Ring puckering of 1,3-dioxol-2-one

Let x measure the puckering of the five-membered ring in 1,3-dioxol-2-one (SMILES O=c1occo1), as mass-weighted distance from planarity along a relaxed path, in units of 0.9 √u Å. In cm⁻¹, on the whole line,

H = −20.8 d²/dx² + V, V = 899x² − 23x⁴ + 3x⁶.

V was fitted to MP2/def2-TZVP energies for |x| ≤ 1.3 (rms error 0.7 cm⁻¹); the rounded numbers define H. Bound the lowest even and odd levels, E₀ and E₁, and their difference δ. All claims are about this model, not about experiment.

Bounds, including derived ones and any figure marked "at most", are rounded outwards (lower ones down, upper ones up). Widths, ratios and the percentage come from the printed numbers.

V has a single minimum, at x = 0, with harmonic quantum 273.5. A tangent to V as a function of x² is an oscillator that lies under it:

V ≈ −0.059 + 854.932x² + (0.004 + 3x²)(x² − 3.834)².

Dropping the last term gives E₀ ≥ 133.29, from −0.059 + √(20.8·854.932). That falls short of the best upper bound below by 2.3% of the zero-point energy, 136.4. The tangent at x² = 3.84 gives E₁ ≥ 399.49, from −0.590 + 3√(20.8·855.07).

Bazley and Fox keep part of what was dropped: R² ≥ RPR for any projector P. For that take

V = −431.644 + 940.89x² + (12.4 + 3x²)(x² − 5.9)².

Its oscillator has states |n⟩ at −431.644 + 139.895(2n + 1), and R = x² − 5.9 has ⟨n|R|n⟩ = 0.07434(2n + 1) − 5.9 and ⟨n + 2|R|n⟩ = 0.07434√((n + 1)(n + 2)). The rest of V is 12.4R² + 3(xR)². With P on the first N states of a given parity (in the last square, on x times those), only finitely many levels move. For N = 1, R|0⟩ = −5.826|0⟩ + 0.1051|2⟩ and xR|1⟩ = −1.548|0⟩ − 2.103|2⟩ + 0.0993|4⟩, so the even block is

[136.27, 2.17, −0.46; 2.17, 281.23, −0.63; −0.46, −0.63, 827.44],

with lowest eigenvalue at least 136.2; the first unmoved even level is 1387. The smaller of the two bounds E₀, and is already above the tangent bound. Upper ends in the table are Ritz values in the same N + 2 states.

N | E₀ | E₁ | δ | width/final δ | time
1 | [136.24, 136.37] | [408.06, 408.37] | [271.69, 272.13] | 0.0016 | 8 ms
2 | [136.363382, 136.363396] | [408.360931, 408.360954] | [271.99753, 271.99758] | 1.8×10⁻⁷ | 8 ms
3 | [136.3633948, 136.3633960] | [408.3609459, 408.3609536] | [271.99754, 271.99756] | 7.4×10⁻⁸ | 9 ms
4 | [136.363395947, 136.363395948] | [408.360953580, 408.360953581] | [271.99755, 271.99756] | 3.7×10⁻⁸ | 9 ms

The two brackets separate at N = 1. At N = 2 the lower bound on E₀ is off by at most 1.4×10⁻⁵ and the upper one by at most 5.3×10⁻⁸. The last row also gives E₂ in [678.97242, 678.97246] and E₃ in [948.34657, 948.34667]. So the fundamental of 1,3-dioxol-2-one is 0.9945 times the harmonic one, and the next spacing, in [270.611466, 270.611507], is provably smaller than δ.

With the same V and other masses, and R chosen afresh for each:

change | kinetic coefficient | N | E₀ | δ | lower end/271.99755
D for H throughout | 19.5 | 4 | [132.044, 132.045] | [263.40, 263.41] | 0.968
T for H throughout | 18.6 | 4 | [128.969, 128.970] | [257.28, 257.29] | 0.946

Gaps and ratios use the printed bounds unless stated. Intermediate decimals and uncertified values are each rounded from full precision. The final bounds are the row N = 4, and the worked block is the row N = 1.